Bottom of the lowest band, from local energies, in a base-centred orthorhombic lattice with space group Ccce

A particle in the infinite continuum has H = −∇² + V, where

V = 4 C₁ − 2 C₂
C₁ = cos x sin y sin z
C₂ = sin x cos y sin 2z

The coordinates are the phases bᵢ·r of the conventional cell's reciprocal basis, so ∇² = ∂x² + 1.5∂y² + 2∂z², with energies in units of ħ²b₁²/2m. Reciprocal vectors G = (h, j, l) have integer entries with h + j even, and |G|² = h² + 1.5j² + 2l². Bound the least energy E₀, which is measured from V's mean.

Bounds are rounded outwards (lower ones down, upper ones up). Percentages come from the printed numbers.

Term by term V ≥ −(4×1 + 2×1) = −6, and subdividing the cell proves V ≥ v = −4.01. To improve on E₀ ≥ −4.01, write H = (∇ + ∇S)†·(∇ + ∇S) + ε, with S real and periodic. Here ε = V + ∇²S − |∇S|² is the local energy of exp(−S). The first term is nonnegative and annihilates exp(−S), so min ε ≤ E₀ ≤ max ε (Barta).

Build S from C₁ and C₂. Each symmetrized wave C below has −∇²C = tC, so its coefficient in ∇Cᵢ·∇Cⱼ is that in CᵢCⱼ times (tᵢ + tⱼ − t)/2.

wave | t | size at most
C₁ | 4.5 | 1
C₂ | 10.5 | 1
C₃ = cos 2x | 4 | 1
C₄ = cos 2y | 6 | 1
C₅ = cos 2z | 8 | 1
C₆ = cos 2x cos 2y | 10 | 1
C₇ = sin 2x sin 2y cos z | 12 | 1
C₈ = cos 2x cos 2z | 12 | 1
C₉ = cos 2y cos 2z | 14 | 1
C₁₀ = cos 2x cos 2y cos 2z | 18 | 1
C₁₁ = sin 2x sin 2y cos 3z | 28 | 1
C₁₂ = cos 4z | 32 | 1
C₁₃ = cos 2x cos 4z | 36 | 1
C₁₄ = cos 2y cos 4z | 38 | 1
C₁₅ = cos 2x cos 2y cos 4z | 42 | 1

C₁² = 1/8 + (1/8) C₃ − (1/8) C₄ − (1/8) C₅ − (1/8) C₆ − (1/8) C₈ + (1/8) C₉ + (1/8) C₁₀, so |∇C₁|² = 9/16 + (5/16) C₃ − (3/16) C₄ − (1/16) C₅ + (1/16) C₆ + (3/16) C₈ − (5/16) C₉ − (9/16) C₁₀
C₁C₂ = (1/8) C₇ − (1/8) C₁₁, so ∇C₁·∇C₂ = (3/16) C₇ + (13/16) C₁₁
C₂² = 1/8 − (1/8) C₃ + (1/8) C₄ − (1/8) C₆ − (1/8) C₁₂ + (1/8) C₁₃ − (1/8) C₁₄ + (1/8) C₁₅, so |∇C₂|² = 21/16 − (17/16) C₃ + (15/16) C₄ − (11/16) C₆ + (11/16) C₁₂ − (15/16) C₁₃ + (17/16) C₁₄ − (21/16) C₁₅

For S = s₁C₁ + s₂C₂, ε has mean −0.5625 s₁² − 1.3125 s₂², and its terms include C₁ times 4 − 4.5 s₁ and C₂ times −2 − 10.5 s₂.

The coefficients 8/9 and −4/21 would make ∇²S cancel V. Tuned for a term-by-term estimate, S = 0.88 C₁ − 0.19 C₂ gives
ε = −0.48298125 + 0.04 C₁ − 0.005 C₂ − 0.20364375 C₃ + 0.11135625 C₄ + 0.0484 C₅ − 0.02358125 C₆ + 0.0627 C₇ − 0.1452 C₈ + 0.242 C₉ + 0.4356 C₁₀ + 0.2717 C₁₁ − 0.02481875 C₁₂ + 0.03384375 C₁₃ − 0.03835625 C₁₄ + 0.04738125 C₁₅.
The waves add up to at most 1.7336 in size, so E₀ ≥ −2.217.

Tuned for the true minimum, S = 0.69 C₁ − 0.13 C₂ gives
ε = −0.2899875 + 0.895 C₁ − 0.635 C₂ − 0.130825 C₃ + 0.073425 C₄ + 0.02975625 C₅ − 0.0181375 C₆ + 0.0336375 C₇ − 0.08926875 C₈ + 0.14878125 C₉ + 0.26780625 C₁₀ + 0.1457625 C₁₁ − 0.01161875 C₁₂ + 0.01584375 C₁₃ − 0.01795625 C₁₄ + 0.02218125 C₁₅.
Subdivision proves −1.163 ≤ ε ≤ 0.90 everywhere.

Since min ε is concave in S, it can be maximized numerically, and then proved by subdivision. The listed waves join S in order of their terms' sizes in the last ε above. The shortfall is measured from the upper end of −0.4998 ≤ E₀ ≤ −0.4997, which Ritz's method and a Schur complement give in 504 fully symmetric functions (the ground state is positive, so it has that symmetry).

waves in S | rounded coefficients of C₁, C₂ | E₀ ≥ | relative shortfall | time
C₁ and C₂ | 0.69, −0.13 | −1.163 | 133% | 74 ms
+ C₉, C₁₀ | 0.81, −0.17 | −0.841 | 68% | 0.8 s
+ C₃, C₈, C₁₁ | 0.84, −0.17 | −0.703 | 41% | 1.7 s
+ C₄, C₅, C₆, C₇, C₁₂, C₁₃, C₁₄, C₁₅ | 0.86, −0.18 | −0.604 | 21% | 0.7 s
+ 15 more from the previous row's ε | 0.88, −0.18 | −0.527 | 5.5% | 1.2 s

Second-order perturbation theory gives −4²×(1/8)/4.5 − 2²×(1/8)/10.5 ≈ −0.4921, which is provably too high, by about 1.5% of |E₀|.

Scale V by λ, and compare the first row's bound and relative shortfall with those of the Schur complement on the 7 functions of least t, which lowers λV among the rest to a floor proved afresh for each λ. Barta's bounds use the unrounded coefficients.

λ | E₀ at most | floor of λV | rounded coefficients in S | Barta | Schur
0.25 | −0.0307959 | −1.01 | 0.21, −0.054 | −0.0955 (210%) | −0.0307992 (0.011%)
1 | −0.4997 | −4.01 | 0.69, −0.13 | −1.163 (133%) | −0.5035 (0.76%)
4 | −6.72 | −16.1 | 1.7, −0.27 | −8.81 (31%) | −8.47 (26%)
16 | −44.3 | −64.1 | 3.7, −0.38 | −47.9 (8.1%) | −62.3 (41%)

Barta's bound is the higher only at λ = 16.